Proving the ground-state spin of a linear trimer of e_g ions with six electrons as the crystal field varies

The cluster has six orbitals and six electrons, with model parameters in eV:
- ions A and C: orbitals z² and x²−y² at ε = 0; U = 2, J = 0.3
- ion B: orbitals z² and x²−y² at ε = −1; U = 2, J = 0.3
Each atom has Σ εᵢnᵢ + U Σ nᵢ↑nᵢ↓, plus Kanamori's (U − 5J/2)nᵢnⱼ − 2J Sᵢ·Sⱼ + J(c†ᵢ↑c†ᵢ↓cⱼ↓cⱼ↑ + h.c.) for each pair of its orbitals. The hopping −t Σσ (c†ᵢσ cⱼσ + h.c.) has t = 1.4 for A(z²)–B(z²) and B(z²)–C(z²); t = 0.35 for A(x²−y²)–B(x²−y²) and B(x²−y²)–C(x²−y²).

Let H(λ) be this Hamiltonian with λ eV added to the levels of A(x²−y²), B(x²−y²) and C(x²−y²). E(S) is the finite model's lowest energy with six electrons and total spin S. Which spin is lowest at each point of 0 ≤ λ ≤ 1.5?

Lower bounds are rounded down, intervals where the spin is proved are rounded inwards, and those that contain a crossing outwards. Percentages come from the printed intervals.

Values on a grid prove nothing in between, but each E is a minimum of functions linear in λ, and so is concave. It therefore lies above the chord through any two lower bounds, between their points, and below the straight line ⟨H(λ)⟩ of any one trial state, whose slope is that state's occupation of the raised orbitals. The lower bounds below come from verified Cholesky factorizations (the numbers of multiplets are 175 for S = 0 and 189 for S = 1; 0.1 s in all), and the lines from the lowest state at each point, rounded upwards.

λ | E(0) ≥ | line above E(0) | E(1) ≥ | line above E(1) | other spins ≥
0 | −1.4427 | −1.4426 + 3.0001λ | −1.7940 | −1.7939 + 3.0003λ | −1.3788
0.6 | 0.0898 | −1.1377 + 2.046λ | 0.0057 | −1.7934 + 2.9988λ | 0.4212
0.72 | 0.3345 | −1.1291 + 2.0329λ | 0.3656 | −1.7931 + 2.9983λ | 0.7812
1.5 | 1.9064 | −1.101 + 2.0051λ | 2.3285 | −0.6844 + 2.0087λ | 3.1212

The lines above E(0) from λ = 0.72 and 1.5 meet at λ ≈ 1.01079, at a height of 0.9257. The nearest rival chord, under E(1), is at 1.0974 there and clears both ends too, so S = 0 on that whole interval. Between λ = 0.6 and 0.72, the chord under E(0) minus the line −1.7934 + 2.9988λ above E(1) goes from 0.08392 to −0.031236, which gives S = 1 from 0.6 up to 0.687. Between λ = 0.72 and 0.6, the chord under E(1) minus the line −1.1291 + 2.0329λ above E(0) goes from 0.031012 to −0.08494, which gives S = 0 from 0.72 down to 0.68791. The points were chosen one at a time, each near the middle of a long stretch that was still open. Using every interval's chords and the lines from its two ends, they decide this much:

point added | proved | share of the range left open
0 and 1.5 | S = 1 on (0, 0.45); S = 0 on (0.94, 1.5) | 33%
0.6 | S = 1 on (0, 0.68); S = 0 on (0.76, 1.5) | 5.3%
0.72 | S = 1 on (0, 0.68749); S = 0 on (0.68791, 1.5) | 0.028%

The triplet and the singlet cross somewhere in 0.68749 ≤ λ ≤ 0.68791. At λ = 0.72 their lines' slopes are 2.9983 and 2.0329, so raising λ favours the singlet.